Random isotopes in a harmonic face-centred cubic lattice: the zero-point energy

Atoms of mass 1 on an infinite face-centred cubic lattice move in three dimensions. A spring along the unit vector d costs ½K(d·(x_i − x_j))², with K = 4 to first neighbours (6 springs per atom) and K = 1 to second neighbours (3 springs per atom). Independently, with probability 1/3, each atom has its mass multiplied by 1/9.
Bound the quantum ground-state energy per atom, e, with ħ = 1.

Bounds and ranges, including those in percent, are rounded outwards (lower ends down, upper ends up). Gaps and other percentages come from the printed bounds.

Let ξ = 1 or 9 be the factor on an atom's inverse mass, so that ξ_k = ⟨ξᵏ⟩ = 11/3, 83/3, 731/3, 6563/3. With D the force-constant matrix in mass-weighted coordinates, e = ½ tr √D per atom. This is 6.1787 to 6.1798 if every ξ = 1, and 18.5363 to 18.5392 if every ξ = 9. It is jointly concave in the ξ's and, as a trace norm, jointly convex in their square roots. By Jensen's inequality, the uniform crystal with ξ = 11/3 gives e ≤ 11.834, and that with ξ = 25/9 = ⟨√ξ⟩² gives e ≥ 10.297. The latter is also the energy of two pure domains, up to rounding.

At most μ₀ = 3 modes per atom can have ω > 0. The moments μ_k = tr Dᵏ per atom are sums over closed walks on the atoms. Staying has the matrix weight Σ K ddᵀ/m, and stepping along a spring −K ddᵀ/m. Using one atom j times brings a factor ξ_j:
μ₁ = 54ξ₁ = 198
μ₂ = 972ξ₂ + 198ξ₁² = 29554
μ₃ = 17496ξ₃ + 10692ξ₁ξ₂ + 384ξ₁³ = 48300892/9
μ₄ = 314928ξ₄ + 256608ξ₁ξ₃ + 131382ξ₂² + 47628ξ₁²ξ₂ + 4416ξ₁⁴ ≈ 1.037302×10⁹

Now 2e sums ω over the modes, and μ_k sums ω²ᵏ. By Hölder's inequality, e ≤ ½√(μ₀μ₁) ≤ 12.187 and e ≥ ½√(μ₁³/μ₂) ≥ 8.103. Polynomials that are nonnegative for ω ≥ 0 and have no odd power beyond ω, summed over the modes, do better:
(ω − 5)²(ω − 14)²(ω² + 38ω + 431) = ω⁶ − 512ω⁴ + 119751ω² − 960260ω + 2111900 ≥ 0, so 1920520e ≤ 2111900μ₀ + 119751μ₁ − 512μ₂ + μ₃, or e ≤ 10.561.
ω(ω − 7)²(ω − 14)²(11ω³ + 462ω² + 6811ω + 37044) = 11ω⁸ − 5586ω⁶ + 986811ω⁴ − 87060260ω² + 355770576ω ≥ 0, so 711541152e ≥ 87060260μ₁ − 986811μ₂ + 5586μ₃ − 11μ₄, or e ≥ 9.334.

Such polynomials with n double roots need the moments up to μ_2n, and the best roots are Gauss nodes. The moments are exact, from an expansion in the fluctuations of ξ with the listed number of terms.
n | μ_2n/μ_(2n−1) | terms | e ≥ | e ≤ | gap/upper bound | seconds from n − 1 to n
2 | 193 | 9486 | 9.335 | 10.543 | 11% | 0.02
3 | 208 | 164274 | 10.069 | 10.400 | 3.2% | 0.4
4 | 218 | 2611386 | 10.225 | 10.376 | 1.5% | 9
The moments haven't caught up with the lower bound from uniform crystals, and 10.297 ≤ e ≤ 10.376.

The random mixture lies at most 0.76% above two pure domains. At other probabilities, with n = 3 or the domains for the lower bound:
probability | μ₁ | μ₂ | e ≥ | e ≤ | excess over domains
0.1 | 97.2 | 9389.52 | 7.414 (domains) | 7.497 | at most 1.2%
0.25 | 162 | 22194 | 9.268 (domains) | 9.366 | at most 1.1%
0.5 | 270 | 44802 | 12.357 (domains) | 12.465 | at most 0.87%
0.75 | 378 | 68994 | 15.446 (domains) | 15.548 | at most 0.66%
0.9 | 442.8 | 84269.52 | 17.300 (domains) | 17.372 | at most 0.42%